Moments of a positive wave function for a quartic-plus-sextic potential in three dimensions

(a) A particle in three dimensions has H = −∇² + V with V = r⁶/4 − 2r⁴ (ħ²/2m = 1). E₀ is its lowest energy with angular momentum ℓ = 1. Enclose E₀ by the method of Handy and Bessis, with no trial state.
(b) As in (a), with ℓ = 2.

Bounds are rounded outwards (lower ones down, upper ones up). Gaps and percentages come from the rounded numbers as printed.

(a) Writing ψ = rYf(r), with Y a spherical harmonic, makes f a radial function in 5 dimensions, with ∇²f = f″ + 4f′/r and weight r⁴.

The lowest eigenfunction f is positive, so μₙ = (r²ⁿ e^(r² − r⁴/8), f) are moments of a positive measure; set μ₀ = 1. Moving H onto the test function gives Eμₙ = (H(r²ⁿ e^(r² − r⁴/8)), f), which fixes each next moment.

Eμ₀ = −10μ₀ − μ₁/2 gives μ₁ = −2E − 20. Now μ₁ ≥ 0, that is E ≤ −10.

Eμ₁ = −10μ₀ − 18μ₁ + 3μ₂/2 gives μ₂ = (−4E² − 112E − 700)/3. By Cauchy–Schwarz, μ₀μ₂ − μ₁² ≥ 0, that is −4E² − 88E − 475 ≥ 0. Its real zeros are near −12.5000 and −9.50. It is negative for E ≤ −12.51, so E₀ > −12.51.

Eμ₂ = −28μ₁ − 26μ₂ + 7μ₃/2 gives μ₃ = (−8E³ − 432E² − 7560E − 39760)/21. By Cauchy–Schwarz, μ₁μ₃ − μ₂² ≥ 0, that is −4E⁴ − 200E³ − 3483E² − 25340E − 65275 ≥ 0. Its real zeros are near −21.9, −12.1673, −9.52 and −6.44. It is negative on [−12.16, −10], so E₀ < −12.16.

So −12.51 ≤ E₀ ≤ −12.16, a gap of 5.3% of the height above the bottom of the well (6.57). Numerically (uncertified) E₀ ≈ −12.391. On the same scale the lower bound misses it by 1.8%, and the upper bounds −10.00 and −12.16 by 36% and 3.5%.

(b) Writing ψ = r²Yf(r), with Y a spherical harmonic, makes f a radial function in 7 dimensions, with ∇²f = f″ + 6f′/r and weight r⁶.

Eμ₀ = μ₁/2 − 14μ₀ gives μ₁ = 2E + 28. Now μ₁ ≥ 0, that is E ≥ −14.

Eμ₁ = −14μ₀ − 22μ₁ + 5μ₂/2 gives μ₂ = (4E² + 144E + 1260)/5. By Cauchy–Schwarz, μ₀μ₂ − μ₁² ≥ 0, that is −4E² − 104E − 665 ≥ 0. Its real zeros are near −14.7 and −11.3417. It is negative for E ≥ −11.34, so E₀ < −11.34.

Eμ₂ = −36μ₁ − 30μ₂ + 9μ₃/2 gives μ₃ = (8E³ + 528E² + 11880E + 85680)/45. By Cauchy–Schwarz, μ₁μ₃ − μ₂² ≥ 0, that is −4E⁴ − 248E³ − 5289E² − 46620E − 143325 ≥ 0. Its real zeros are near −28.1, −14.6, −12.1230 and −7.21. It is negative on [−14, −12.13], so E₀ > −12.13.

So −12.13 ≤ E₀ ≤ −11.34, a gap of 11% of the height above the bottom of the well (7.46). Numerically (uncertified) E₀ ≈ −11.503. On the same scale the lower bounds −14.00 and −12.13 miss it by 33% and 8.4%, and the upper by 2.2%.